Diamagnetism and the Landau bound combined

(a) A particle in the plane has H = Π² + V, where Π = p − A and ħ = 2m = 1. The field curl A is B = 9r/2 + 4, and V = 2r² − 1/(2r). Enclose its lowest energy E₀ over all angular momenta.
(b) As in (a), with V = 2r² − 1/r.

Bounds are rounded outwards (lower ones down, upper ones up). Gaps and percentages come from the rounded numbers as printed.

(a) As [Π₁, Π₂] = iB, Π² − B is a square. By the diamagnetic inequality also Π² ≥ div W − W² for any radial field W, with div W = W′ + W/r. Mixing them in shares θ and 1 − θ gives H ≥ U = V + θB + (1 − θ)(div W − W²).

θ = 0 with W = r + 1/2 has
  U = 2r² − 1/(2r) + (−r² − r + 7/4 + 1/(2r)) = r² − r + 7/4
  U − 3/2 = r² − r + 1/4 = (r − 1/2)² ≥ 0
so E₀ ≥ 3/2 = 1.5.

θ = 2/3 with W = 7r/3 + 5/3 has
  U = 2r² − 1/(2r) + (2/3)(9r/2 + 4) + (1/3)(−49r²/9 − 70r/9 + 17/9 + 5/(3r)) = 5r²/27 + 11r/27 + 89/27 + 1/(18r)
  r(U − 18/5) = 5r³/27 + 11r²/27 − 41r/135 + 1/18 = (r − 1/3)²(5r/27 + 1/2) + 5r²/162 + 11r/1215 ≥ 0
so E₀ ≥ 18/5 = 3.6.

Upper bound. Take A azimuthal, of size 3r²/2 + 2r. Radial states see the potential 9r⁴/4 + 6r³ + 6r² − 1/(2r). The state ψ = e^(−a²r²/2) has ⟨rⁿ⁺²⟩/⟨rⁿ⟩ = (n + 2)/(2a²) and ⟨r⟩ = √π/(2a), and kinetic energy a². So ⟨H⟩ = a² + 9/(2a⁴) + 9√π/(2a³) + 6/a² − √π·a/2, which has a minimum near a = 2.05, and a = 2 gives E₀ ≤ 4 + 9/32 + 9√π/16 + 3/2 − √π = 185/32 − 7√π/16 < 5.006.

So 3.600 ≤ E₀ ≤ 5.006, a gap of 22% of ⟨Π²⟩ (6.37). Numerically (uncertified) E₀ ≈ 4.9711. On the same scale the lower bounds 1.500 and 3.600 miss it by 54% and 22%, and the upper by 0.55%.

(b) θ = 0 with W = r + 1 has
  U = 2r² − 1/r + (−r² − 2r + 1 + 1/r) = r² − 2r + 1
  U = (r − 1)² ≥ 0
so E₀ ≥ 0.

θ = 1/2 with W = 3r/2 + 2 has
  U = 2r² − 1/r + (1/2)(9r/2 + 4) + (1/2)(−9r²/4 − 6r − 1 + 2/r) = 7r²/8 − 3r/4 + 3/2
  U − 4/3 = 7r²/8 − 3r/4 + 1/6 = (7/8)(r − 3/7)² + 1/168 ≥ 0
so E₀ ≥ 4/3 > 1.33.

Upper bound. Take A azimuthal, of size 3r²/2 + 2r. Radial states see the potential 9r⁴/4 + 6r³ + 6r² − 1/r. The state ψ = e^(−a²r²/2) has ⟨rⁿ⁺²⟩/⟨rⁿ⟩ = (n + 2)/(2a²) and ⟨r⟩ = √π/(2a), and kinetic energy a². So ⟨H⟩ = a² + 9/(2a⁴) + 9√π/(2a³) + 6/a² − √π·a, which has a minimum near a = 2.18, and a = 7/3 gives E₀ ≤ 49/9 + 729/4802 + 243√π/686 + 54/49 − 7√π/3 < 3.20.

So 1.33 ≤ E₀ ≤ 3.20, a gap of 28% of ⟨Π²⟩ (6.76). Numerically (uncertified) E₀ ≈ 2.992. On the same scale the lower bounds 0.00 and 1.33 miss it by 44% and 25%, and the upper by 3.1%.